Onsager's lower bound for Hg⁴⁷⁺

Hg⁴⁷⁺ (arsenic-like mercury) has 33 electrons and a fixed nucleus, with H = Σᵢ(−½∇ᵢ² − 80/rᵢ) + W (continuum, nonrelativistic, atomic units), where W sums 1/rᵢⱼ over 528 pairs. Bound its lowest energy E by replacing W with a one-electron potential.

Bounds are rounded outwards (lower ones down, upper ones up). Gaps and percentages come from the printed numbers.

The Hartree–Fock determinant [Ar] 3d¹⁰ 4s² 4p³ ⁴S° gives E ≤ −16859. Its repulsion, 3056, is a spherical Hartree energy of 3310 less X = 254 for exchange and self-interaction. Dropping W leaves hydrogenic shells with 2, 8, 18 and 5 electrons, so E ≥ −80²(2/2 + 8/8 + 18/18 + 5/32) = −20200.

Smear each electron into a unit cloud ∝ exp(−|x − xᵢ|²/s²). By Newton's theorem two clouds repel by at most 1/rᵢⱼ, and the 33 clouds minus any screening charge σ have positive Coulomb energy, a square that we drop. If σ is a sum of Gaussians with charges q and radii a,

W ≥ Σᵢu(rᵢ) − D,  u(r) = Σq erf(r/√(a² + s²))/r − 1/(√(2π)s),  D = ΣΣqq′/√(π(a² + a′²)).

The electrons are now independent, so E is at least the sum of the 33 lowest levels of −½∇² − 80/r + u, less D. One Gaussian, with q = 29.8, a = 0.12 and s = 0.04, makes u = 29.8 erf(r/√0.016)/r − 1/(0.04√(2π)) and D = 29.8²/(0.12√(2π)) ≤ 2952.31. Sturm counts bound the levels from below, per electron: 1s² −2946.69, 2s² −575.38, 2p⁶ −567.24, 3s² −203.62, 3p⁶ −196.08, 3d¹⁰ −178.42, 4s² −108.88, 4p³ −105.59, so E ≥ −14350.03 − 2952.31 ≥ −17303.

Mean radii run from 0.019 to 0.38, so let each electron take, at each r, the allowed s that makes u largest. Each row refits the parameters (the first four rows start from the later ones), and its gap is measured from −16859.

Gaussians in σ | total charge | allowed widths | E ≥ | gap | gap/X | seconds
1 | 29.8 | 0.04 | −17303 | 444 | 1.75 | 0.5
4 | 32.98 | 0.036 | −17239 | 380 | 1.50 | 0.4
4 | 32.91 | 0.023, 0.059 | −17147 | 288 | 1.13 | 0.5
4 | 33.1 | 0.02, 0.041, 0.083 | −17125 | 266 | 1.05 | 0.5
1 | 28.8 | all | −17216 | 357 | 1.41 | 0.3
2 | 31.4 | all | −17105 | 246 | 0.969 | 0.4
3 | 32.5 | all | −17097 | 238 | 0.937 | 1
4 | 32.9 | all | −17095 | 236 | 0.929 | 2

Of the first row's gap, more Gaussians alone remove 14%, free widths alone 20%, and both 47%.

With the single width 0.036, (q, a) = (0.78, 0.037), (6.2, 0.055), (18.6, 0.14), (7.4, 0.3) gives D ≤ 3064.94 and, per electron, the lower bounds 1s² −2920.37, 2s² −568.58, 2p⁶ −556.49, 3s² −201.35, 3p⁶ −194.01, 3d¹⁰ −177.98, 4s² −104.09, 4p³ −100.75, so E ≥ −14173.83 − 3064.94 ≥ −17239.

The last row's (q, a) = (1.6, 0.018), (6, 0.051), (17.6, 0.14), (7.7, 0.31) gives D ≤ 3182.72 (the unrounded sum of self-energies near 56.7, 282, 883, 76.3 and cross terms near 200, 225, 44.8, 800, 166, 450). At a few radii, with one term for each Gaussian and the smeared electron's self-energy last, adding the terms as rounded:

r | best s | u(r) | screened charge 80 − ru
0.01 | 0.013 | 76 + 127 + 141 + 28 − 31 = 341 | 76.6
0.02 | 0.015 | 62 + 122 + 140 + 28 − 27 = 325 | 73.5
0.05 | 0.024 | 31.4 + 94.8 + 134.2 + 27.7 − 16.6 = 271.5 | 66.4
0.1 | 0.039 | 16.0 + 58.3 + 117.8 + 26.9 − 10.2 = 208.8 | 59.1
0.2 | 0.069 | 8.0 + 30.0 + 81.8 + 24.1 − 5.8 = 138.1 | 52.4
0.5 | 0.20 | 3.20 + 11.99 + 35.07 + 14.55 − 1.99 = 62.82 | 48.6
1 | 0.45 | 1.60 + 5.99 + 17.55 + 7.63 − 0.89 = 31.88 | 48.1

Its lowest levels, beside those of the bare nucleus:

subshell | electrons | −80²/2n² | level ≥ | running sum
1s | 2 | −3200 | −2874.02 | −5748.04
2s | 2 | −800 | −560.75 | −6869.54
2p | 6 | −800 | −544.75 | −10138.04
3s | 2 | −356 | −197.71 | −10533.46
3p | 6 | −356 | −190.18 | −11674.54
3d | 10 | −356 | −176.11 | −13435.64
4s | 2 | −200 | −97.34 | −13630.32
4p | 3 | −200 | −93.96 | −13912.20

So E ≥ −13912.20 − 3182.72 ≥ −17095, and the gap of 236 is 1.4% of the upper bound's size and 7.7% of the repulsion. Deleting each Gaussian in turn, without refitting, costs 52, 307, 932 and 77.

Evaluating each step in the determinant splits the gap (uncertified):

source | first row | last row
smearing | 217.5 | 104.8
square: clouds about their mean | 162.8 | 129.5
square: that mean minus σ | 56.1 | 0.2
the rest: orbital relaxation, mesh and rounding | 7.6 | 1.5

The hole energy, u minus the potential of σ, stands in for exchange. Per electron:

orbital | ⟨r⟩ | s there | exchange | hole energy | ratio
1s | 0.019 | 0.015 | −28.1 | −42.6 | 1.5
2s | 0.079 | 0.033 | −11.4 | −19.9 | 1.7
2p | 0.067 | 0.029 | −11.4 | −22.2 | 1.9
3s | 0.20 | 0.069 | −5.57 | −10.1 | 1.8
3p | 0.19 | 0.065 | −5.41 | −10.7 | 2.0
3d | 0.16 | 0.056 | −5.20 | −11.4 | 2.2
4s | 0.38 | 0.14 | −2.15 | −4.96 | 2.3
4p | 0.38 | 0.14 | −2.25 | −5.12 | 2.3

Summed over the determinant's electrons, hole energies overshoot exchange by 29, 82, 103 and 14 in shells n = 1, 2, 3 and 4. The gap is 2.6 times the 4p orbital's binding energy, 92.3.